Raising a lower bound a few Pauli strings at a time: two Ge–H σ bonds of methylgermane with its Ge–H8 bond stretched to 3.15 Å

Methylgermane (CH₆Ge, SMILES C[GeH3]), with its Ge–H8 bond stretched from 1.49 to 3.15 Å. Bond lengths in Å: Ge–H7 1.49. We keep 4 electrons in 4 localized RHF/def2-SVP orbitals, and freeze the other 40. Filled in the mean field: 1 = σ(Ge–H7), 2 = σ(Ge–H8). Empty: 3 = σ*(Ge–H8), 4 = σ*(Ge–H7).

Let a_p and b_p remove an up and a down electron from orbital p, and E_pq = a_p†a_q + b_p†b_q. Then H = Σ h_pq E_pq + ½ Σ (pq|rs) (E_pq E_rs − δ_qr E_ps) is defined by these rounded integrals, with h_pq = h_qp and (pq|rs) = (qp|rs) = (rs|pq). Any others are set to zero. That can drop small repulsion integrals, apart from their mean field, which we add to h. With that and the rounding, this H is only a model of the active space. Energies are in millihartree.
h11 = −1564, h22 = −1062, h33 = −980, h44 = −891, h12 = −23, h13 = −35, h14 = 37, h23 = −58, h24 = −49, h34 = −96
(11|11) = 576, (11|22) = 195, (11|33) = 262, (11|44) = 488, (22|22) = 375, (22|33) = 324, (22|44) = 206, (33|33) = 336, (33|44) = 266, (44|44) = 456
(13|13) = 17, (14|14) = 114, (23|23) = 117, (24|24) = 12, (34|34) = 19
(11|14) = −80, (11|23) = 66, (11|24) = 39, (22|13) = 18, (22|14) = 22, (22|23) = −75, (22|24) = −13, (22|34) = 25, (33|14) = 32, (33|23) = −15, (44|14) = −69, (44|23) = 64, (44|24) = 32
(12|14) = 16, (13|34) = 15, (14|23) = 13, (23|24) = 20, (23|34) = −12

Number the spin orbitals so that c_p = a_p and c_(p+4) = b_p. The Jordan–Wigner transformation gives each a qubit, with c_j = Z_1⋯Z_(j−1)(X_j + iY_j)/2, so that its occupation is (1 − Z_j)/2. Then H is the average of this sum and its image under the exchange of up and down, j ↔ j + 4:
−2459.75 + 396.5 Z1 + 214 Z2 + 36.5 Z3 − 224.5 Z4 − 23 Y1Y2 − 23 X1X2 + 27 Y2Y3 + 27 X2X3 − 81 Y3Y4 − 81 X3X4 + 97.5 Z1Z2 + 122.5 Z1Z3 + 187 Z1Z4 + 144 Z1Z5 + 97.5 Z1Z6 + 131 Z1Z7 + 244 Z1Z8 − 9 Y1Y3 − 9 X1X3 + 103.5 Z2Z3 + 97 Z2Z4 + 93.75 Z2Z6 + 162 Z2Z7 + 103 Z2Z8 − 6 Y2Y4 − 6 X2X4 + 123.5 Z3Z4 + 84 Z3Z7 + 133 Z3Z8 + 114 Z4Z8 − 17 Y1Z2Y3 − 17 X1Z2X3 − 2.5 Y2Z3Y4 − 2.5 X2Z3X4 − 33 Z1Y2Y3 − 33 Z1X2X3 − 33 Z1Y6Y7 − 33 Z1X6X7 − 11 Y1Z3Y4 − 8.5 Y1Z2Y4 − 11 X1Z3X4 − 8.5 X1Z2X4 − 2.5 Z2Y3Y4 − 2.5 Z2X3X4 + 37.5 Y2Y3Z6 + 37.5 X2X3Z6 − 12.5 Z2Y7Y8 − 12.5 Z2X7X8 − 32 Y2Y3Z4 + 7.5 Y2Y3Z7 − 32 Y2Y3Z8 − 32 X2X3Z4 + 7.5 X2X3Z7 − 32 X2X3Z8 + 9 Y1Z2Z3Y4 + 9 X1Z2Z3X4 − 11.5 Z1Y2Z3Y4 − 11.5 Z1X2Z3X4 − 19.5 Z1Y6Z7Y8 − 19.5 Z1X6Z7X8 − 6.5 Y1X2X3Y4 − 6.5 Y1Y2Y3Y4 − 9 Y1Z2Y3Z6 − 6.5 X1X2X3X4 − 6.5 X1Y2Y3X4 − 9 X1Z2X3Z6 + 6.5 Y2Z3Y4Z6 + 6.5 X2Z3X4Z6 + 29.25 Y2Y3Y6Y7 + 58.5 Y2Y3X6X7 − 6 Y2Y3Y7Y8 − 6 Y2Y3X7X8 − 16 Y2Z3Y4Z8 + 29.25 X2X3X6X7 − 6 X2X3Y7Y8 − 6 X2X3X7X8 − 16 X2Z3X4Z8 + 4.75 Y3Y4Y7Y8 + 9.5 Y3Y4X7X8 + 4.75 X3X4X7X8 + 40 Y1Z2Z3Y4Z5 + 40 X1Z2Z3X4Z5 + 7.5 Y1Z2Y3Y7Y8 + 7.5 Y1Z2Y3X7X8 − 11 Y1Z2Z3Y4Z6 − 16 Y1Z2Z3Y4Z7 + 34.5 Y1Z2Z3Y4Z8 + 7.5 X1Z2X3Y7Y8 + 7.5 X1Z2X3X7X8 − 11 X1Z2Z3X4Z6 − 16 X1Z2Z3X4Z7 + 34.5 X1Z2Z3X4Z8 + 10 Y2Z3Y4Y6Y7 + 10 X2Z3X4Y6Y7 + 10 Y2Z3Y4X6X7 + 10 X2Z3X4X6X7 + 8 Y1Z2Z3Y4Y5Y6 + 8 X1Z2Z3X4Y5Y6 + 4.25 Y1Z2Y3Y5Z6Y7 + 8.5 Y1Z2Y3X5Z6X7 + 8 Y1Z2Z3Y4X5X6 + 6.5 Y1Z2Z3Y4Y6Y7 + 6.5 Y1Z2Z3Y4X6X7 + 8 X1Z2Z3X4X5X6 + 4.25 X1Z2X3X5Z6X7 + 6.5 X1Z2Z3X4Y6Y7 + 6.5 X1Z2Z3X4X6X7 + 3 Y2Z3Y4Y6Z7Y8 + 6 Y2Z3Y4X6Z7X8 + 3 X2Z3X4X6Z7X8 + 28.5 Y1Z2Z3Y4Y5Z6Z7Y8 + 57 Y1Z2Z3Y4X5Z6Z7X8 + 28.5 X1Z2Z3X4X5Z6Z7X8

E₀ is the lowest energy of this finite-basis H for N↑ = 2 up and N↓ = 2 down electrons. ⟨H⟩ is linear in the moments, the expectation values of Pauli strings. As H is real, we can take the state to be real. Then strings with an odd number of Y's have moment zero, and so do those that change N↑ by an odd number. We also average the state over the exchange, so that images have the same moment. Minimizing ⟨H⟩ over all values of the moments that meet a chosen set of necessary conditions is a semidefinite program, and gives a lower bound (the moment or sum-of-squares hierarchy, or bootstrap).

The conditions that we impose are:
- Box bounds: every moment is within ±1.
- The square O†O has ⟨O†O⟩ ≥ 0 for every real combination O of the operators in a chosen basis, so that their moment matrix ⟨A†B⟩ is positive semidefinite. The basis can hold 1 and any string that is quadratic in the fermions: a single Z, or X or Y on each of two qubits with Z's between them, times i if it has one Y. The matrix has two blocks: mixed, for those that change N↑ by one, and same-spin, for the others. A moment enters the program when it first appears in H or in a condition, so a larger basis can bring new unknowns. So we test a candidate on the known part of its matrix, leaving out the operators whose products with it are new moments.
- Sum rules: ⟨(2N↑ − 4)P⟩ = ⟨(2N↓ − 4)P⟩ = 0 for every operator P that the basis can hold, where 2N↑ = 4 − Z1 − Z2 − Z3 − Z4 and 2N↓ = 4 − Z5 − Z6 − Z7 − Z8.

This H is small enough to diagonalize, so we do that first. To make a trial state, we take the main kets of the exact lowest state, and optimize and round their amplitudes. This trial state, which we don't normalize, gives an upper bound. Its kets give the qubits in order, with Z = 1 on 0 and Z = −1 on 1.
ψ = 500|11001100⟩ − 173|10101010⟩ − 45|01010101⟩ + 37|10101100⟩ + 37|11001010⟩ − 36|10011010⟩ − 36|10101001⟩ + 16|00110011⟩ − 9|01101010⟩ − 9|10100110⟩ + 8|10011100⟩ + 8|11001001⟩ − 7|10011001⟩ − 6|01100110⟩ + 5|00111100⟩ + 5|11000011⟩ − 4|00110110⟩ − 4|00110101⟩ − 4|01100011⟩ − 4|01010011⟩ − 3|01011001⟩ + 3|00111001⟩ − 3|10010101⟩ + 3|10010011⟩ − 2|01010110⟩ − 2|01100101⟩
Its energy is U ≈ −3575.483, and its correlation energy, counted from its first ket, is 54. By the gap we mean U minus the lower bound, and by a gain or loss a rise or fall of the lower bound. We also use E₀ to judge our progress and decide when to stop.

We start with these operators in the basis:
Block same-spin: 1, Z1, iY1X2, Y1Y2, iY1Z2X3, Y1Z2Y3, iY1Z2Z3X4, Y1Z2Z3Y4, X1X2, iX1Y2, X1Z2X3, iX1Z2Y3, X1Z2Z3X4, iX1Z2Z3Y4, Z2, iY2X3, Y2Y3, iY2Z3X4, Y2Z3Y4, X2X3, iX2Y3, X2Z3X4, iX2Z3Y4, Z3, iY3X4, Y3Y4, X3X4, iX3Y4, Z4
The bound is then −4916.

At each step we look for single operators or small groups that would rule out the current minimizer, and shortlist them, mainly by cheap estimates that use ψ. We try each candidate by solving again, and keep the one that raises the bound most per operator. Those that we show or work through are picked afterwards: the winner, and a sample that favours large gains and violations. Choices are made before rounding, and ties or very near ties are broken arbitrarily. Gains, losses and computed bounds follow from the rounded gaps, so a very small gain or loss shows as zero. Moments, matrix entries, weights and other diagnostics are each rounded from unrounded values, so they can disagree in the last digits, or show as zero when small. Numbers are computed in floating point unless they are called proved. Proved bounds are rounded outwards, and the windows between them come from the printed numbers, as do percentages. By the minimizer we mean the optimal moments, taken near their analytic centre if they aren't unique.

The dual solution is a certificate: it writes ⟨H⟩ as the bound plus nonnegative terms, such as weighted squares. A term's slack is its value in ψ, so the slacks add up to the gap and show where the bound, or ψ, falls short. In a tight certificate, an operator's square can therefore have a large weight only if the operator nearly annihilates ψ. A certificate's split into squares isn't unique, so squares that we quote in different places can come from different splits.

Step 1. The gap is 1341. We try 22 candidates, and show 8.
(a) The minimizer has ⟨Z1Z5⟩ = −1 (1.00 in ψ) and ⟨Z1⟩ = −1.00. For O = iY1Z2Z3Z4X5 + Y1Z2Z3Z4Y5 + iX1Z2Z3Z4Y5,
⟨O†O⟩ = 3 + 4⟨Z1⟩ + 2⟨Z1Z5⟩ = 3.00 − 4.00 − 2.00 = −3.00, against 1.1 in ψ.
Adding iY1Z2Z3Z4X5, Y1Z2Z3Z4Y5 and iX1Z2Z3Z4Y5 would constrain ⟨Z1Z5⟩, whose box-bound term has slack 81. They gain 190.
(b) The minimizer has ⟨Z2Z8⟩ = 1 (−0.76 in ψ), ⟨Z1Z4⟩ = −1.00 and ⟨Z1Z6⟩ = 1. For O = Z1 + Z4 − Z6,
⟨O†O⟩ = 3 + 2⟨Z1Z4⟩ − 2⟨Z1Z6⟩ − 2⟨Z2Z8⟩ = 3.00 − 2.00 − 2.00 − 2.00 = −3.00, against 1.0 in ψ.
Adding Z6 would constrain ⟨Z2Z6⟩, ⟨Z2Z8⟩, ⟨Y2Y3Z6⟩, ⟨X2X3Z6⟩ and 10 more, whose box-bound terms have slack 87 + 69 + 38 + 38 + 130 = 362. It gains 508.
Gains from other candidates: Z5, Z6 and Z8 → 961; Y5Z6Y7 → 37; X5Z6Z7X8 → 210; Y6Y7 → 225; Z7 and Z8 → 570; Y7Y8 → 53.
We keep Z6. To see why Z6 and Z3 go together, note that Z6|11001100⟩ = −Z3|11001100⟩. So this ket of ψ is annihilated by Z6 + Z3. Its square averages to 0.061 in ψ, against 1.0 for Z6 alone. The new certificate has Z6 in the square of Z3 + 0.72 Z2 + 0.67 Z6 + 0.4 Y2Y3 + …, with weight 131.

In tables, O combines the new operators, and perhaps some already in the basis, so that its square has a negative average at the minimizer.

Step 2. The gap is 833. We try 20 candidates, and show 8.
Terms with most slack, taking at most one from each block: 65(1 + ⟨Z3Z7⟩) has 128; 50(1 − ⟨Y1Z2Z3Y4Z7⟩) has 51.
The off-diagonal moments that lower the minimizer's energy most, relative to ψ, are ⟨Y1Z2Z3Y4X5Z6Z7X8⟩ = −1 (−0.18 in ψ; coefficient 57 in ⟨H⟩, counting every term with this moment), ⟨Y1Z2Z3Y4Z5⟩ = −1 (0.00 in ψ; coefficient 40 in ⟨H⟩), ⟨X1Z2Z3X4Z5⟩ = −1 (0.00 in ψ; coefficient 40 in ⟨H⟩) and ⟨Z1Y6Y7⟩ = 1 (−0.08 in ψ; coefficient −33 in ⟨H⟩).
The minimizer has ⟨Z1Z5⟩ = −1 (1.00 in ψ) and ⟨Z1⟩ = −0.98. For O = Z1 + Z5 + 1,
⟨O†O⟩ = 3 + 2⟨Z1Z5⟩ + 4⟨Z1⟩ = 3.00 − 2.00 − 3.92 = −2.92, against 1.1 in ψ.
Adding Z5 would constrain ⟨Z1Z7⟩, ⟨Z1Z5⟩, ⟨Y1Z2Z3Y4Z5⟩, ⟨X1Z2Z3X4Z5⟩ and 4 more, whose box-bound terms have slack 32 + 28 + 6 + 6 + 9 = 81. It gains 169.
Other candidates:
add | O | ⟨O†O⟩ | in ψ | gain
Y5Z6Y7 | Y3Y4 + X3X4 + Y5Z6Y7 | −2.8 | 1.5 | 27
Y5Z6Z7Y8 | Y5Z6Z7Y8 + 0.8 Y1Y2 + 0.8 X1X2 + 0.5 X1Z2Z3X4 | −2.9 | 1.4 | 171
X5Z6Z7X8 | X5Z6Z7X8 + 0.8 Y1Y2 + 0.8 X1X2 + 0.5 Y1Z2Z3Y4 | −2.9 | 1.4 | 171
Z7 | Z7 + 0.9 Z6 + 0.8 Z3 + 0.6 Y2Y3 | −3.4 | 1.2 | 406
Y7Y8, X7X8 | Y3Y4 + X3X4 + Y7Y8 + X7X8 | −7.5 | 1.2 | 73
X7X8 | Y3Y4 + X3X4 + X7X8 | −2.8 | 1.6 | 40
iY3Z4Z5Z6X7, Y3Z4Z5Z6Y7, X3Z4Z5Z6X7 | iY3Z4Z5Z6X7 − Y3Z4Z5Z6Y7 + X3Z4Z5Z6X7 | −2.6 | 1.8 | 57
We keep Z7. Note that Z7|11001100⟩ = −Z6|11001100⟩. So this ket of ψ is annihilated by Z7 + Z6. Its square averages to 0.022 in ψ, against 1.0 for Z7 alone. The new certificate has Z7 in the square of Z6 + 0.66 Z7 + 0.55 Z2 + 0.51 Z3 + …, with weight 143.

Step 3. The gap is 427. We try 19 candidates, and show 11.
(a) The minimizer has ⟨Y1Z2Z3Y4Y5Y6⟩ = −1 (0.00 in ψ; coefficient 8 in ⟨H⟩), ⟨Y1Z2Z3Y4X5X6⟩ = −1 (0.00 in ψ; coefficient 8 in ⟨H⟩) and ⟨Z1Z2⟩ = 0.86. For O = Y1Y2 + X1X2 + Y5Z6Z7Y8,
⟨O†O⟩ = 3 − 2⟨Z1Z2⟩ + 2⟨Y1Z2Z3Y4Y5Y6⟩ + 2⟨Y1Z2Z3Y4X5X6⟩ = 3.00 − 1.72 − 2.00 − 2.00 = −2.72, against 1.5 in ψ.
Adding Y5Z6Z7Y8 would bring in 6 new moments, and constrain ⟨Y1Z2Z3Y4X5Z6Z7X8⟩, ⟨Y1Z2Z3Y4Y5Z6Z7Y8⟩, ⟨Y1Z2Z3Y4Y5Y6⟩, ⟨Y1Z2Z3Y4X5X6⟩ and 3 more, whose box-bound terms have slack 47 + 23 + 8 + 8 + 19 = 105. It gains 113.
(b) The minimizer has ⟨Z1Z8⟩ = 0.98 (−0.99 in ψ), ⟨Z1⟩ = −0.99 and ⟨Z4⟩ = 0.98. For O = Z1 − Z8 + 1,
⟨O†O⟩ = 3 − 2⟨Z1Z8⟩ + 2⟨Z1⟩ − 2⟨Z4⟩ = 3.00 − 1.96 − 1.98 − 1.96 = −2.90, against 1.1 in ψ.
Adding Z8 would constrain ⟨Z4Z8⟩, whose box-bound term has slack 28. It gains 47.
Gains from other candidates: Z5 → 47; Y5Y6 → 16; Y5Z6Y7, Y7Y8 and X7X8 → 87; X5X6 → 16; X5Z6X7 → 28; X5Z6Z7X8 → 113; Y6Y7 → 104; X7X8 → 41; iY4Z5Z6Z7X8, Y4Z5Z6Z7Y8 and iX4Z5Z6Z7Y8 → 26.
We keep Y5Z6Z7Y8. The new certificate has Y5Z6Z7Y8 in the square of X1Z2Z3X4 + 0.78 iX1Z2Z3Y4 − 0.7 iY1Z2Z3X4 + 0.25 Y5Z6Z7Y8 + …, with weight 112, and its cross terms with Y5Z6Z7Y8 supply all of the coefficient 57 of ⟨Y1Z2Z3Y4X5Z6Z7X8⟩ in ⟨H⟩.

Step 4. The gap is 314. We try 21 candidates, and show 8.
Terms with most slack: the square of Z6 + 0.56 Z7 + 0.33 Z2 + 0.47 + … with weight 122 has 29; 59(1 + ⟨Y2Y3X6X7⟩) has 24; 29(1 + ⟨X1Z2Z3X4X5Z6Z7X8⟩) has 23.
Off the diagonal, the energy is lowered most by ⟨X1Z2Z3X4Z5⟩ = −1 (0.00 in ψ; coefficient 40 in ⟨H⟩), ⟨Z1Y6Y7⟩ = 1 (−0.08 in ψ; coefficient −33 in ⟨H⟩) and ⟨Z1X6X7⟩ = 1 (−0.08 in ψ; coefficient −33 in ⟨H⟩).
The minimizer has ⟨Y3Y4Y7Y8⟩ = −1 (0.02 in ψ; coefficient 4.75 in ⟨H⟩), ⟨Y3Y4X7X8⟩ = −1 (0.02 in ψ; coefficient 9.5 in ⟨H⟩) and ⟨Z3Z4⟩ = 0.82. For O = Y7Y8 + 0.9 Y3Y4 + 0.9 X3X4,
⟨O†O⟩ = 2.62 + 1.8⟨Y3Y4Y7Y8⟩ + 1.8⟨Y3Y4X7X8⟩ − 1.62⟨Z3Z4⟩ = 2.62 − 1.80 − 1.80 − 1.33 = −2.31, against 1.5 in ψ.
Adding Y7Y8 would bring in 5 new moments, and constrain ⟨Y3Y4X7X8⟩, ⟨Y1Z2Y3Y7Y8⟩, ⟨X1Z2X3Y7Y8⟩, ⟨Y2Y3Y7Y8⟩ and 2 more, whose box-bound terms have slack 10 + 7 + 7 + 6 + 11 = 41. It gains 39.
Other candidates:
add | O | ⟨O†O⟩ | in ψ | gain
Z5 | Z5 + 0.6 Z1 − 0.6 Z4 + 1 | −3.3 | 1.5 | 40
Y5Y6 | X1Z2Z3X4 − 0.7 iY1Z2Z3X4 + 0.7 Y5Y6 | −0.79 | 0.60 | 8
Y5Z6Y7 | Y5Z6Y7 + 0.9 Y3Y4 + 0.9 X3X4 | −2.3 | 1.4 | 25
X5Z6Z7X8 | X5Z6Z7X8 + 0.9 Y1Y2 + 0.9 X1X2 | −2.3 | 1.4 | 55
Y6Y7 | Y6Y7 − 0.8 Y3Y4 − 0.8 X3X4 − 0.5 Z1 | −2.8 | 1.6 | 96
Z8 | Z8 − 0.6 Z1 + 0.6 Z4 − 1 | −3.2 | 1.5 | 40
iY4Z5Z6Z7X8, Y4Z5Z6Z7Y8, iX4Z5Z6Z7Y8 | iY4Z5Z6Z7X8 − Y4Z5Z6Z7Y8 + iX4Z5Z6Z7Y8 | −2.8 | 1.1 | 25
We keep Y6Y7.

Step 5. The gap is 217.5. We try 20 candidates, and show 11.
(a) The minimizer has ⟨X1Z2Z3X4Y5Y6⟩ = −1 (0.00 in ψ; coefficient 8 in ⟨H⟩), ⟨X1Z2Z3X4X5X6⟩ = −1 (0.00 in ψ; coefficient 8 in ⟨H⟩) and ⟨Z1Z2⟩ = 0.77. For O = X5Z6Z7X8 + 0.9 Y1Y2 + 0.9 X1X2,
⟨O†O⟩ = 2.62 + 1.8⟨X1Z2Z3X4Y5Y6⟩ + 1.8⟨X1Z2Z3X4X5X6⟩ − 1.62⟨Z1Z2⟩ = 2.62 − 1.80 − 1.80 − 1.25 = −2.23, against 1.4 in ψ.
Adding X5Z6Z7X8 would bring in 6 new moments, and constrain ⟨X1Z2Z3X4X5Z6Z7X8⟩, ⟨X1Z2Z3X4Y5Y6⟩, ⟨X1Z2Z3X4X5X6⟩, ⟨X1Z2Z3X4X6X7⟩ and ⟨X1Z2Z3X4Z5⟩, whose box-bound terms have slack 23 + 8 + 8 + 7 + 6 = 52. It gains 50.1.
(b) The minimizer has ⟨Y3Y4X7X8⟩ = −1 (0.02 in ψ; coefficient 9.5 in ⟨H⟩), ⟨Y3Y4Y7Y8⟩ = −1 (0.02 in ψ; coefficient 4.75 in ⟨H⟩), ⟨X3X4X7X8⟩ = −1 (0.02 in ψ; coefficient 4.75 in ⟨H⟩) and ⟨Z3Z4⟩ = 0.77. For O = Y3Y4 + X3X4 + Y7Y8 + X7X8,
⟨O†O⟩ = 4 − 4⟨Z3Z4⟩ + 2⟨Y3Y4Y7Y8⟩ + 4⟨Y3Y4X7X8⟩ + 2⟨X3X4X7X8⟩ = 4.00 − 3.08 − 2.00 − 4.00 − 2.00 = −7.08, against 1.2 in ψ.
Adding Y7Y8 and X7X8 would bring in 10 new moments, and constrain ⟨Y3Y4X7X8⟩, ⟨Y1Z2Y3Y7Y8⟩, ⟨Y1Z2Y3X7X8⟩, ⟨X1Z2X3Y7Y8⟩ and 5 more, whose box-bound terms have slack 10 + 7 + 7 + 7 + 29 = 60. They gain 61.0, and separately they gain 33.6 and 33.8.
Gains from other candidates: Z5 → 40.8; Y5Y6 and X5X6 → 16.2; X5X6 → 7.7; Y6Z7Y8 → 21.5; X6X7 → 48.0; X6Z7X8 → 20.9; X7X8 → 33.8; Z8 → 40.8; iY1Z2Z3Z4X5, Y1Z2Z3Z4Y5 and X1Z2Z3Z4X5 → 26.9.
We keep X5Z6Z7X8.

Step 6. The gap is 167.4. We try 21 candidates, and show 7.
Terms with most slack: 14(1 + ⟨Z1Z5⟩) has 28; 29(1 + ⟨X2X3X6X7⟩) has 12.
Off the diagonal, the energy is lowered most by ⟨Z1X6X7⟩ = 1 (−0.08 in ψ; coefficient −33 in ⟨H⟩), ⟨Z1Y6Z7Y8⟩ = 1 (−0.02 in ψ; coefficient −19.5 in ⟨H⟩) and ⟨Z1X6Z7X8⟩ = 1 (−0.02 in ψ; coefficient −19.5 in ⟨H⟩).
add | O | ⟨O†O⟩ | in ψ | gain
X5Z6X7, Y7Y8, X7X8 | Y3Y4 + X3X4 + 0.9 Y7Y8 + 0.9 X7X8 + 0.6 X5Z6X7 | −8.4 | 1.4 | 72.7
X6X7 | X6X7 − 0.8 Y3Y4 − 0.8 X3X4 − 0.5 Z1 | −2.7 | 1.6 | 41.5
X6Z7X8 | X6Z7X8 + 0.6 X2X3 + 0.6 X2Z3X4 + 0.6 Z4 | −1.5 | 2.0 | 20.9
Y7Y8 | Y7Y8 + 0.9 Y3Y4 + 0.9 X3X4 | −2.2 | 1.5 | 33.5
X7X8 | X7X8 + 0.9 Y3Y4 + 0.9 X3X4 | −2.2 | 1.5 | 33.7
Z8 | Z8 − 0.6 Z1 + 0.6 Z4 − 1 | −3.2 | 1.5 | 34.8
iY1Z2Z3Z4X5, Y1Z2Z3Z4Y5, iX1Z2Z3Z4Y5 | iY1Z2Z3Z4X5 + Y1Z2Z3Z4Y5 + iX1Z2Z3Z4Y5 | −2.9 | 1.1 | 26.3
We keep X6X7. The new certificate has X6X7 in the square of Z2 + 0.75 Z3 + 0.58 Y2Y3 + 0.58 X2X3 + 0.44 X6X7 + …, with weight 58, and its cross terms with X6X7 supply all of the coefficient 29.25 of ⟨X2X3X6X7⟩ in ⟨H⟩.

Step 7. The gap is 125.9. We try 20 candidates, and show 9.
add | O | ⟨O†O⟩ | in ψ | gain
Z5 | Z1 + Z5 + 1 | −2.9 | 1.1 | 33.9
Y5Z6Y7, X5Z6X7, X7X8 | Y3Y4 + X3X4 + 0.8 X7X8 + 0.6 Y5Z6Y7 + 0.6 X5Z6X7 | −5.5 | 2.5 | 57.6
Y5Z6Y7, Y7Y8, X7X8 | Y3Y4 + X3X4 + 0.8 Y7Y8 + 0.8 X7X8 + 0.7 Y5Z6Y7 | −7.7 | 1.4 | 60.2
X5Z6X7 | X5Z6X7 + 0.9 Y3Y4 + 0.9 X3X4 | −2.1 | 1.4 | 25.8
X5Z6X7, Y7Y8, X7X8 | Y3Y4 + X3X4 + 0.8 Y7Y8 + 0.8 X7X8 + 0.7 X5Z6X7 | −7.7 | 1.4 | 60.2
Y7Y8 | Y7Y8 + 0.9 Y3Y4 + 0.9 X3X4 | −2.1 | 1.5 | 27.4
X7X8 | X7X8 + 0.9 Y3Y4 + 0.9 X3X4 | −2.1 | 1.5 | 27.4
Z8 | Z1 − Z8 + 1 | −2.8 | 1.1 | 33.9
iY1Z2Z3Z4X5, Y1Z2Z3Z4Y5, X1Z2Z3Z4X5 | iY1Z2Z3Z4X5 + Y1Z2Z3Z4Y5 − X1Z2Z3Z4X5 | −2.9 | 1.1 | 26.2
We keep Z5.

Step 8. The gap is 92.0. We try 22 candidates, and show 10.
Terms with most slack: 10(1 + ⟨Y3Y4X7X8⟩) has 10; 8.5(1 + ⟨Y1Z2Y3X5Z6X7⟩) has 8.
(a) The minimizer has ⟨Y3Y4Y7Y8⟩ = −1 (0.02 in ψ; coefficient 4.75 in ⟨H⟩), ⟨Y3Y4X7X8⟩ = −1 (0.02 in ψ; coefficient 9.5 in ⟨H⟩) and ⟨Z3Z4⟩ = 0.68. For O = Y7Y8 + 0.9 Y3Y4 + 0.9 X3X4,
⟨O†O⟩ = 2.62 + 1.8⟨Y3Y4Y7Y8⟩ + 1.8⟨Y3Y4X7X8⟩ − 1.62⟨Z3Z4⟩ = 2.62 − 1.80 − 1.80 − 1.10 = −2.08, against 1.5 in ψ.
Adding Y7Y8 would bring in 4 new moments, and constrain ⟨Y3Y4X7X8⟩, ⟨Y1Z2Y3Y7Y8⟩, ⟨X1Z2X3Y7Y8⟩ and ⟨Y3Y4Y7Y8⟩, whose box-bound terms have slack 10 + 7 + 7 + 5 = 29. It gains 27.3.
(b) The minimizer has ⟨Z4⟩ = 0.96. For O = X4Z5Z6Z7X8 − 0.7 Y3Z4Z5Z6Y7 + 0.7 iY4Z5Z6Z7X8,
⟨O†O⟩ = 1.98 + 1.4⟨Y3Y4X7X8⟩ − 1.4⟨Z4⟩ = 1.98 − 1.40 − 1.34 = −0.76, against 0.64 in ψ.
Adding Y3Z4Z5Z6Y7, iY4Z5Z6Z7X8 and X4Z5Z6Z7X8 would constrain ⟨Y3Y4X7X8⟩, whose box-bound term has slack 10. They gain 6.7.
Gains from other candidates: Y5Z6Y7 → 25.9; Y5Z6Y7, X5Z6X7 and Y7Y8 → 57.4; Y5Z6Y7, X5Z6X7 and X7X8 → 57.4; Y5Z6Y7, Y7Y8 and X7X8 → 60.0; X5Z6X7 → 25.9; X5Z6X7, Y7Y8 and X7X8 → 60.0; Y7Y8 and X7X8 → 48.6; X7X8 → 27.3.
We keep Y7Y8.

Step 9. The gap is 64.7. We try 23 candidates, and show 10.
Terms with most slack: the square of Z2 + 0.57 Z6 + 0.54 Z3 + 0.52 + … with weight 46 has 9; 8.5(1 + ⟨Y1Z2Y3X5Z6X7⟩) has 8.
(a) The minimizer has ⟨X3X4X7X8⟩ = −1 (0.02 in ψ; coefficient 4.75 in ⟨H⟩), ⟨X1Z2X3X7X8⟩ = −1 (0.00 in ψ; coefficient 7.5 in ⟨H⟩), ⟨Z3Z4⟩ = 0.69, ⟨X1Z2X4⟩ = −0.01, ⟨Y3Y4X7X8⟩ = −0.15 and ⟨X1Z2X3Y7Y8⟩ = −0.13. For O = X7X8 + 0.7 X3X4 + 0.6 X1Z2X3 + 0.5 Y7Y8,
⟨O†O⟩ = 2.1 + 1.4⟨X3X4X7X8⟩ + 1.2⟨X1Z2X3X7X8⟩ − ⟨Z3Z4⟩ + 0.84⟨X1Z2X4⟩ + 0.7⟨Y3Y4X7X8⟩ + 0.6⟨X1Z2X3Y7Y8⟩ = 2.10 (diagonal) − 3.48 (cross terms) = −1.38, against 1.4 in ψ.
Adding X7X8 would bring in 4 new moments, and constrain ⟨Y1Z2Y3X7X8⟩, ⟨X1Z2X3X7X8⟩ and ⟨X3X4X7X8⟩, whose box-bound terms have slack 7 + 7 + 5 = 19. It gains 21.3.
(b) The minimizer has ⟨Y2Z3Y4Y6Z7Y8⟩ = −1 (−0.02 in ψ; coefficient 3 in ⟨H⟩) and ⟨Z4⟩ = 0.96. For O = Y2Z3Y4 − 0.7 iY2Z3X4 + 0.7 Y6Z7Y8,
⟨O†O⟩ = 1.98 − 1.4⟨Z4⟩ + 1.4⟨Y2Z3Y4Y6Z7Y8⟩ = 1.98 − 1.34 − 1.40 = −0.76, against 0.58 in ψ.
Adding Y6Z7Y8 would bring in 5 new moments, and constrain ⟨Y2Z3Y4X6Z7X8⟩ and ⟨Y2Z3Y4Y6Z7Y8⟩, whose box-bound terms have slack 6 + 3 = 9. It gains 9.6.
Gains from other candidates: Y5Z6Y7 → 19.1; Y5Z6Y7, X5Z6X7 and X7X8 → 36.3; X5Z6X7 → 19.2; iX5Z6Z7Y8 → 1.1; iY1Z2Z3Z4X5, Y1Z2Z3Z4Y5 and X3Z4Z5Z6X7 → 6.2; Y1Z2Z3Z4Y5, iX1Z2Z3Z4Y5 and X3Z4Z5Z6X7 → 6.2; Y1Z2Z3Z4Z5Z6Y7, iX1Z2Z3Z4Z5Z6Y7 and iY3Z4Z5Z6Z7X8 → 5.5; iY1Z2Z3Z4Z5Z6Z7X8, X1Z2Z3Z4Z5Z6Z7X8 and Y3Z4Z5Z6Y7 → 5.5.
We keep X7X8. Note that X7X8|11001100⟩ = −Y7Y8|11001100⟩. So this ket of ψ is annihilated by X7X8 + Y7Y8. Its square averages to 0.50 in ψ, against 1.0 for X7X8 alone. The new certificate has X7X8 in the square of Z6 − 0.61 Y1Z2Y3 − 0.61 X1Z2X3 − 0.44 Y7Y8 − 0.44 X7X8 + 0.8 + …, with weight 14, and its cross terms with X7X8 supply all of the coefficient 7.5 of ⟨X1Z2X3X7X8⟩ in ⟨H⟩.

Step 10. The gap is 43.4. We try 22 candidates, and show 9.
(a) The minimizer has ⟨Y2Z3Y4Y6Z7Y8⟩ = −1 (−0.02 in ψ; coefficient 3 in ⟨H⟩) and ⟨Z4⟩ = 0.96. For O = Y2Z3Y4 − 0.7 iY2Z3X4 + 0.7 Y6Z7Y8,
⟨O†O⟩ = 1.98 − 1.4⟨Z4⟩ + 1.4⟨Y2Z3Y4Y6Z7Y8⟩ = 1.98 − 1.34 − 1.40 = −0.76, against 0.58 in ψ.
Adding Y6Z7Y8 would bring in 4 new moments, and constrain ⟨Y2Z3Y4X6Z7X8⟩ and ⟨Y2Z3Y4Y6Z7Y8⟩, whose box-bound terms have slack 5.9 + 2.9 = 8.8. It gains 9.7.
(b) The minimizer has ⟨Y1Z2Y3X5Z6X7⟩ = −1 (−0.02 in ψ; coefficient 8.5 in ⟨H⟩) and ⟨Z1⟩ = −0.97. For O = X1Z2X3 − 0.7 iY1Z2X3 + 0.7 Y5Z6Y7,
⟨O†O⟩ = 1.98 + 1.4⟨Z1⟩ + 1.4⟨Y1Z2Y3X5Z6X7⟩ = 1.98 − 1.36 − 1.40 = −0.78, against 0.57 in ψ.
Adding Y5Z6Y7 would bring in 4 new moments, and constrain ⟨Y1Z2Y3X5Z6X7⟩ and ⟨Y1Z2Y3Y5Z6Y7⟩, whose box-bound terms have slack 8.3 + 4.2 = 12.5. It gains 11.4.
Gains from other candidates: X5Z6X7 → 11.4; iX5Z6Z7Y8 → 1.0; X6Z7X8 → 9.7; iY1Z2Z3Z4X5, Y1Z2Z3Z4Y5 and X3Z4Z5Z6X7 → 6.2; Y1Z2Z3Z4Y5, iX1Z2Z3Z4Y5 and iY3Z4Z5Z6X7 → 3.1; iY1Z2Z3Z4Z5Z6X7, X3Z4X5 and iX3Z4Y5 → 6.2; iX1Z2Z3Z4Z5Z6Y7, iY3Z4X5 and Y3Z4Y5 → 6.2.
We keep Y5Z6Y7.

Step 11. The gap is 32.0. We try 21 candidates, and show 7.
Terms with most slack: the square of Z2 + 0.63 Z6 + 0.59 Z3 + 0.45 + … with weight 50 has 8; 6.0(1 + ⟨Y2Z3Y4X6Z7X8⟩) has 6.
(a) The minimizer has ⟨Y2Z3Y4X6Z7X8⟩ = −1 (−0.02 in ψ; coefficient 6 in ⟨H⟩) and ⟨Z4⟩ = 0.96. For O = iY2Z3Z4Z5Z6Z7X8 − 0.7 Y2Z3Z4Z5Z6Z7Y8 + 0.7 iX4Z5Y6,
⟨O†O⟩ = 1.98 − 1.4⟨Z4⟩ + 1.4⟨Y2Z3Y4X6Z7X8⟩ = 1.98 − 1.34 − 1.40 = −0.76, against 0.58 in ψ.
Adding iY2Z3Z4Z5Z6Z7X8, Y2Z3Z4Z5Z6Z7Y8 and iX4Z5Y6 would constrain ⟨Y2Z3Y4X6Z7X8⟩, whose box-bound term has slack 5.9. They gain 4.2.
(b) The minimizer has ⟨Y2Z3Y4Y6Z7Y8⟩ = −1 (−0.02 in ψ; coefficient 3 in ⟨H⟩). For O = Y2Z3Y4 − 0.7 iY2Z3X4 + 0.7 Y6Z7Y8,
⟨O†O⟩ = 1.98 − 1.4⟨Z4⟩ + 1.4⟨Y2Z3Y4Y6Z7Y8⟩ = 1.98 − 1.34 − 1.40 = −0.76, against 0.58 in ψ.
Adding Y6Z7Y8 would bring in the new moments ⟨Y1Y2Y6Z7Y8⟩, ⟨X1X2Y6Z7Y8⟩ and ⟨X1Z2X3Y6Z7Y8⟩, and constrain ⟨Y2Z3Y4X6Z7X8⟩ and ⟨Y2Z3Y4Y6Z7Y8⟩, whose box-bound terms have slack 5.9 + 2.9 = 8.8. It gains 9.8.
Gains from other candidates: Y5Y6 → 0.8; iY5Z6Z7X8 → 1.2; X5Z6X7 → 3.6; X6Z7X8 → 9.7; Y1Z2Z3Z4Y5, iX1Z2Z3Z4Y5 and iY3Z4Z5Z6X7 → 3.1.
We keep Y6Z7Y8.

Step 12. The gap is 22.24. We try 20 candidates, and show 9.
Terms with most slack: the square of Z2 + 0.77 Z6 + 0.55 Z3 + 0.5 + … with weight 40 has 7; 4.3(1 + ⟨X1Z2X3X5Z6X7⟩) has 4.2; 3.0(1 + ⟨X2Z3X4X6Z7X8⟩) has 2.9.
(a) The minimizer has ⟨X1Z2X3X5Z6X7⟩ = −1 (−0.02 in ψ; coefficient 4.25 in ⟨H⟩) and ⟨Z1⟩ = −0.96. For O = X1Z2X3 − 0.7 iY1Z2X3 + 0.7 X5Z6X7,
⟨O†O⟩ = 1.98 + 1.4⟨Z1⟩ + 1.4⟨X1Z2X3X5Z6X7⟩ = 1.98 − 1.34 − 1.40 = −0.76, against 0.57 in ψ.
Adding X5Z6X7 would bring in the new moments ⟨X1Z2X3Y5Y6⟩, ⟨X1Z2X3X5X6⟩ and ⟨X1Z2X3X6Z7X8⟩. It gains 3.66.
(b) For O = X1Z2Z3Z4Z5Z6X7 − 0.7 iY1Z2Z3Z4Z5Z6X7 − 0.7 Y3Z4Y5,
⟨O†O⟩ = 1.98 + 1.4⟨Z1⟩ + 1.4⟨X1Z2X3X5Z6X7⟩ = 1.98 − 1.34 − 1.40 = −0.76, against 0.57 in ψ.
Adding iY1Z2Z3Z4Z5Z6X7, X1Z2Z3Z4Z5Z6X7 and Y3Z4Y5 gains 3.11.
Gains from other candidates: Y5Y6 → 0.76; iY5Z6Z7X8 → 1.26; iY5Z6Z7X8, iX5Z6Y7 and iX5Z6Z7Y8 → 1.66; X5X6 → 0.83; X6Z7X8 → 2.83; Y1Z2Z3Z4Y5, iX1Z2Z3Z4Y5 and iY3Z4Z5Z6X7 → 3.11; X1Z2Z3Z4Z5Z6X7, iY3Z4X5 and Y3Z4Y5 → 3.11.
We keep X5Z6X7.

If a square averages to −v at the minimizer, forcing it up to zero should raise the bound by about kv²/2, where k is its stiffness. A new operator often gains more than that, since it allows other squares too. One extra solve gives the stiffness of every square: 1/k = gᵀ(∇²Φ)⁻¹g, where g is the gradient of that average with respect to the independent moments, and Φ = −μ Σ log det is the interior-point solver's barrier, summed over the blocks and scalar inequalities, at the central path's point with μ = gap/200. These estimates can be a poor guide, so we leave them out at steps where box bounds account for much of the gap.

Step 13. The gap is 18.58. We try 21 candidates, and show 7.
Off the diagonal, the energy is lowered most by ⟨Y2Y3X6X7⟩ = −0.69 (−0.60 in ψ; coefficient 58.5 in ⟨H⟩), ⟨Z1X6X7⟩ = 0.01 (−0.08 in ψ; coefficient −33 in ⟨H⟩) and ⟨Z1Y6Y7⟩ = 0.01 (−0.08 in ψ; coefficient −33 in ⟨H⟩).
add | lowest eigenvector of the enlarged matrix | eigenvalue −v | eigenvector's square in ψ | k | kv²/2 | gain
iY5Z6X7 | 0.6 iY5Z6X7 − 0.6 X5Z6X7 + 0.2 Y1Y2 + 0.2 X1X2 + … | −0.023 | 0.063 | 220 | 0.06 | 0.15
iX5Z6Y7 | 0.6 iX5Z6Y7 + 0.6 Y5Z6Y7 − 0.2 X1X2 − 0.2 Y1Y2 + … | −0.028 | 0.082 | 190 | 0.07 | 0.16
iX5Z6Z7Y8 | 0.7 iX5Z6Z7Y8 + 0.4 X5Z6Z7X8 + 0.4 Y5Z6Z7Y8 + 0.3 X1X2 + … | −0.066 | 0.052 | 370 | 0.81 | 1.48
X6Z7X8 | 0.7 X2Z3X4 + 0.6 X6Z7X8 + 0.4 iX2Z3Y4 − 0.2 Y6Z7Y8 + … | −0.49 | 0.22 | 94 | 11 | 2.84
iX2Z3Z4Z5Y6, iY4Z5Z6Z7X8, Y4Z5Z6Z7Y8 | 0.7 iY4Z5Z6Z7X8 + 0.5 iX2Z3Z4Z5Y6 − 0.5 Y4Z5Z6Z7Y8 | −0.39 | 0.31 | 190 | 14 | 2.18
iX2Z3Z4Z5Y6, iY4Z5Z6Z7X8, X4Z5Z6Z7X8 | 0.7 iY4Z5Z6Z7X8 + 0.5 iX2Z3Z4Z5Y6 + 0.5 X4Z5Z6Z7X8 | −0.39 | 0.31 | 190 | 14 | 2.18
X2Z3Z4Z5Z6Z7X8, Y4Z5Y6, iX4Z5Y6 | 0.7 Y4Z5Y6 − 0.5 X2Z3Z4Z5Z6Z7X8 − 0.5 iX4Z5Y6 | −0.39 | 0.31 | 190 | 14 | 2.18
We keep X6Z7X8.

Step 14, showing only what we keep:
step | gap | add | O | ⟨O†O⟩ | in ψ | gain
14 | 15.74 | iY5Z6Z7X8 | X5Z6Z7X8 − 0.9 iY5Z6Z7X8 + 0.4 Y1Y2 + 0.4 X1X2 + 0.2 Y1Z2Z3Y4 | −0.078 | 0.084 | 1.34

Step 15. The gap is 14.40. We try 24 candidates, and show 7.
Terms with most slack: the square of Z2 + 0.67 Z6 + 0.55 Z3 + 0.46 + … with weight 44 has 7.3.
Gains from some candidates: iY5X6, iX5Y6 and iX5Z6Y7 → 0.01; iY5X6, iX6Z7Y8 and iX7Y8 → 0.01; Y5Y6 and X5X6 → 0.28; iY5Z6X7 → 0.17; iX5Z6Y7 and iY6Z7X8 → 0.01; iX5Z6Z7Y8 → 0.18; iX7Y8 → 0.01.
A larger group can help where its members can't. So when progress is slow, we may also add many of a block's operators at once, and repeatedly drop those that the certificate needs least. Of the groups along the way that are small enough for one step (never over 14) and keep over 15% of the gain that the pruning starts with, we take the one that gains most per operator. Blocks that lack fewer than four operators are left out. A dash means that the operators added gain too little to be worth pruning, or that pruning left no such group. In block mixed the pruning starts from only 40 of the missing operators.
block | missing operators | gain from all | group left by pruning | its gain | per operator
same-spin | 14 | 0.28 | – | – | –
mixed | 64 | 13.80 | iY2Z3Z4Z5X6, X2Z3Z4Z5X6, iX2Z3Z4Z5Y6, iY3Z4Z5X6, Y3Z4Z5Y6, Y3Z4Z5Z6Y7 | 5.16 | 0.86
We keep iY2Z3Z4Z5X6, X2Z3Z4Z5X6, iX2Z3Z4Z5Y6, iY3Z4Z5X6, Y3Z4Z5Y6 and Y3Z4Z5Z6Y7.

Steps 16 to 19, showing only what we keep:
step | gap | add | O | ⟨O†O⟩ | in ψ | gain
16 | 9.24 | Y3Z4Z5Z6Z7Y8 | (no short one found with round coefficients and a sizeable violation) | – | – | 0.58
17 | 8.66 | iX5Z6Z7Y8 | (no short one found with round coefficients and a sizeable violation) | – | – | 0.51
18 | 8.15 | iX2Z3Z4Z5Z6Y7 | X2Z3Z4Z5X6 + iY3Z4Z5X6 − 0.84 iX2Z3Z4Z5Y6 + 0.8 Y3Z4Z5Y6 + 0.54 iX2Z3Z4Z5Z6Y7 − 0.54 Y3Z4Z5Z6Y7 | −0.012 | 0.070 | 0.37
19 | 7.78 | X3Z4Z5X6 | (no short one found with round coefficients and a sizeable violation) | – | – | 0.40

Step 20. The gap is 7.38. We try 45 candidates, and show 5.
Terms with most slack: the square of Y3Y4 + 0.99 X3X4 + 0.96 Y1Z2Y3 + 0.95 X1Z2X3 + … with weight 8.9 has 2.7; the square of X2Z3Z4Z5X6 − 0.62 Y3Z4Z5Z6Y7 − 0.42 iY2Z3Z4Z5X6 − 0.41 iX2Z3Z4Z5Y6 + … with weight 34 has 0.7.
Off the diagonal, the energy is lowered most by ⟨Y1Z2Z3Y4X5Z6Z7X8⟩ = −0.23 (−0.18 in ψ; coefficient 57 in ⟨H⟩), ⟨X1Z2Z3X4X5Z6Z7X8⟩ = −0.23 (−0.18 in ψ; coefficient 28.5 in ⟨H⟩) and ⟨Y1Z2Z3Y4Y5Z6Z7Y8⟩ = −0.23 (−0.18 in ψ; coefficient 28.5 in ⟨H⟩).
Gains from some candidates: iY6X7 → 0.02; iY1Z2Z3Z4X5, iY3Z4Z5Z6Z7X8 and iX3Z4Z5Z6Y7 → 0.05; Y1Z2Z3Z4Y5, Y4Z5Z6Z7Y8 and iX4Z5Z6Z7Y8 → 0.26; iY3Z4Z5Z6X7, X3Z4Z5Z6X7 and X3Z4Z5Z6Z7X8 → 0.04; iY4Z5Z6Z7X8, Y4Z5Z6Z7Y8 and iX4Z5Z6Z7Y8 → 0.44.
We again add many operators at once and prune them. In block mixed the pruning starts from only 40 of the missing operators.
block | missing operators | gain from all | group left by pruning | its gain | per operator
same-spin | 13 | 0.06 | – | – | –
mixed | 55 | 6.80 | Y1Z2Z3Z4Y5, Y4Z5Z6Y7, iY4Z5Z6Z7X8, Y4Z5Z6Z7Y8, iX4Z5Z6Z7Y8 | 1.42 | 0.28
We keep Y1Z2Z3Z4Y5, Y4Z5Z6Y7, iY4Z5Z6Z7X8, Y4Z5Z6Z7Y8 and iX4Z5Z6Z7Y8.

Step 21, showing only what we keep:
step | gap | add | O | ⟨O†O⟩ | in ψ | gain
21 | 5.96 | Y4Z5Y6 | X2Z3Z4Z5X6 − 0.7 Y3Z4Z5Z6Y7 − 0.4 iY2Z3Z4Z5X6 − 0.3 iX2Z3Z4Z5Y6 + 0.3 Y4Z5Y6 + 0.1 Y3Z4Z5Y6 | −0.030 | 0.13 | 0.41

At step 18 we also tried adding many operators at once and pruning them, but got no better small group. With 30 operators added, the bound is −3581.03 and the gap is 5.55. We stop here to keep the program small.

Gains from completing one block: same-spin → 0.52; mixed → 4.97.
Putting every allowed operator into the basis would leave a gap of 0.482.

To see which of the first 18 choices still matter, we take each out of the final basis in turn:
operators | gain when added | loss if removed now
Z6 | 508 | 14.19
Z7 | 406 | 4.90
Y5Z6Z7Y8 | 113 | 39.4
Y6Y7 | 96 | 13.13
X5Z6Z7X8 | 50.1 | 39.4
X6X7 | 41.5 | 13.01
Z5 | 33.9 | 1.12
Y7Y8 | 27.3 | 6.77
X7X8 | 21.3 | 6.74
Y5Z6Y7 | 11.4 | 3.83
Y6Z7Y8 | 9.8 | 0.26
X5Z6X7 | 3.66 | 3.83
X6Z7X8 | 2.84 | 0.25
iY5Z6Z7X8 | 1.34 | 0.62
iY2Z3Z4Z5X6, X2Z3Z4Z5X6, iX2Z3Z4Z5Y6, iY3Z4Z5X6, Y3Z4Z5Y6, Y3Z4Z5Z6Y7 | 5.16 | 7.73
Y3Z4Z5Z6Z7Y8 | 0.58 | 0.81
iX5Z6Z7Y8 | 0.51 | 0.64
iX2Z3Z4Z5Z6Y7 | 0.37 | 0.54

The sum-of-squares certificate for the conditions that we chose, rounded to rational numbers and verified in exact arithmetic, proves E₀ ≥ −3581.04. These are some of its main squares:
weight | operator | slack
89 | Z3 + 0.97 Z2 + 0.47 Z6 + 0.35 Z7 + … | 0.9
46 | X2Z3Z4Z5X6 − 0.61 Y3Z4Z5Z6Y7 − 0.42 iY2Z3Z4Z5X6 − 0.4 iX2Z3Z4Z5Y6 + … | 0.2
38 | Y5Z6Z7Y8 + 0.97 X5Z6Z7X8 − 0.97 iY5Z6Z7X8 + 0.92 iX5Z6Z7Y8 + … | 0.5
34 | Y4Z5Z6Z7Y8 − 0.5 iX4Z5Z6Z7Y8 − 0.5 iY4Z5Z6Z7X8 + 0.21 Y1Z2Z3Z4Y5 + … | 0.4
28 | X2X3 + 0.51 X6X7 + 0.5 Z7 − 0.49 iY2X3 + … | 0.2
20 | iY1Z2Z3X4 − 0.9 Y1Z2Z3Y4 − 0.6 X1Z2Z3X4 − 0.54 iX1Z2Z3Y4 + … | 0.2
Note that Z3|11001100⟩ = −Z2|11001100⟩. So this ket of ψ is annihilated by Z3 + Z2. Its square averages to 0.022 in ψ, against 1.0 for Z3 alone.

With the trial state, we have proved −3581.04 ≤ E₀ ≤ −3575.48, a window of 5.56, or 10% of ψ's correlation energy. Our earlier diagonalization gave E₀ ≈ −3575.55, so the lower bound is off by 5.49 and the upper by 0.07.